Closed-form bounds for a C₁₄H₁₄ non-Kekulé diradical with one hexagon in the Hubbard model

The molecule is C₁₄H₁₄, with the SMILES [CH2]C(=C)C1=C([CH2])C(=C)C=C(C=C)C1=C. Its 14 carbons, numbered in that order, have one π orbital each, and the 14 bonds are 1–2–3, 4–5–6, 7–8, 9–10–11–12, 13–14, 2–4, 4–13, 5–7, 7–9 and 10–13. The Hamiltonian is H = −t Σ hᵢⱼ + U Σ nᵢ↑nᵢ↓, where hᵢⱼ = Σσ (c†ᵢσ cⱼσ + h.c.) hops along a bond. Here t = 1 and U = 2, so energies are in units of t.

We bracket E₀, the lowest energy of this finite lattice model with 14 π electrons, from the bond graph and its spectrum. Working figures are rounded, while bounds come from interval arithmetic.

Bounds are rounded outwards (lower ones down, upper ones up), and working figures to the nearest. Gaps and percentages come from the printed bounds.

The graph is bipartite, with the eight atoms 1, 3, 4, 6, 7, 10, 12 and 14 on one sublattice and six on the other, so by Lieb's theorem the ground state has spin 1. Its adjacency matrix A has two zero eigenvalues, and the others are ±x, where y = x² solves y⁶ − 14y⁵ + 71y⁴ − 164y³ + 174y² − 74y + 7 = 0. So x = 2.417, 1.772, 1.661, 1.151, 0.898 and 0.360. Dropping the repulsion gives E₀ ≥ −2Σx ≥ −16.518.

At half filling the repulsion equals Σ(nᵢ − 1)². Shared equally among each atom's bonds, it leaves 14 dimers, whose lowest states are singlets at w/2 − √(w²/4 + 4), with w the mean of 2/degree over the two ends.

degrees | bonds | w | energy ≥
1 and 2 | 1 | 3/2 | −1.3861
1 and 3 | 5 | 4/3 | −1.4416
2 and 3 | 3 | 5/6 | −1.6263
3 and 3 | 5 | 2/3 | −1.6943

These add up to −21.9445, worse than dropping the repulsion. Give each atom all of its repulsion and half of each hop. Its d neighbours act as one orbital with hopping √d/2, so that star's lowest energy is 0.5 − √(0.25 + d). With six of degree 1, two of degree 2 and six of degree 3, E₀ ≥ −6×0.6181 − 2×1.0000 − 6×1.3028 = −13.5254.

Langer and Mattis's bound splits H − 7 by spin, into two copies of Tσ + 0.5Σsᵢ(nᵢσ − ½), where Tσ is one spin's hopping and sᵢ = 2nᵢ,−σ − 1 = ±1 is conserved. With s the diagonal matrix of those signs, each is at least −½tr√(A² + 0.25 − 0.5(As + sA)). Changing sign on one sublattice reverses only the last term, so by concavity it can be dropped:
E₀ ≥ 7 − tr√(A² + 0.25) ≈ 7 − 2(2.468 + 1.841 + 1.735 + 1.255 + 1.028 + 0.616) − 2×0.5 = −11.886, and the certified bound is E₀ ≥ −11.886.

For upper bounds, let the two spins fill the negative levels of −A with opposite staggered potentials ±Δ. At Δ = 0.5, with ω = √(x² + Δ²), each eigenvalue ±x contributes −x²/ω to the hopping energy and Δ/ω to the total staggered moment.

x | eigenvalues | ω | x²/ω | Δ/ω
2.417 | 2 | 2.468 | 2.367 | 0.203
1.772 | 2 | 1.841 | 1.706 | 0.272
1.661 | 2 | 1.735 | 1.590 | 0.288
1.151 | 2 | 1.255 | 1.056 | 0.398
0.898 | 2 | 1.028 | 0.784 | 0.486
0.360 | 2 | 0.616 | 0.210 | 0.812
0.000 | 2 | 0.500 | 0.000 | 1.000

The hopping energy is −15.426, and the moment per atom is m = 0.4941. Each atom's double occupancy is (1 − mᵢ²)/4, and uneven moments only lower the total, so this spin-density wave's repulsion is at most 7(1 − m²) ≈ 5.291, and E₀ ≤ −10.135. A self-consistent unrestricted determinant reaches −10.315, with |n↑ − n↓| = 0.72 (1, 3), 0.66 (14), 0.65 (6, 8), 0.48 (12), 0.40 (4, 9), 0.31 (11), 0.30 (10), 0.29 (2) and 0.28 (5, 7, 13) on the atoms in brackets.

A product of singlets puts the six-electron ground state on the hexagon {4, 5, 7, 9, 10, 13} (at most −5.4094) and the two-electron one on 2–3 and 11–12 (1 − √5 = −1.2361 each), and leaves one electron on each of atoms 1, 6, 8 and 14. The other six bonds average to zero, so E₀ ≤ −7.881.

With the unrestricted determinant, −11.886 ≤ E₀ ≤ −10.315, a gap of 15% of that state's binding energy from separate atoms. Redoing the closed-form constructions at other U gives:

U | E₀ ≥ | ≤ spin-density wave | ≤ product of singlets | gap to the best of these
0.5 | −15.115 | −14.813 | −10.806 | 2.0%
1 | −13.895 | −13.143 | −9.724 | 5.7%
4 | −9.042 | −6.315 | −5.325 | 43%
8 | −5.882 | −3.403 | −2.992 | 73%
16 | −3.315 | −1.737 | −1.552 | 91%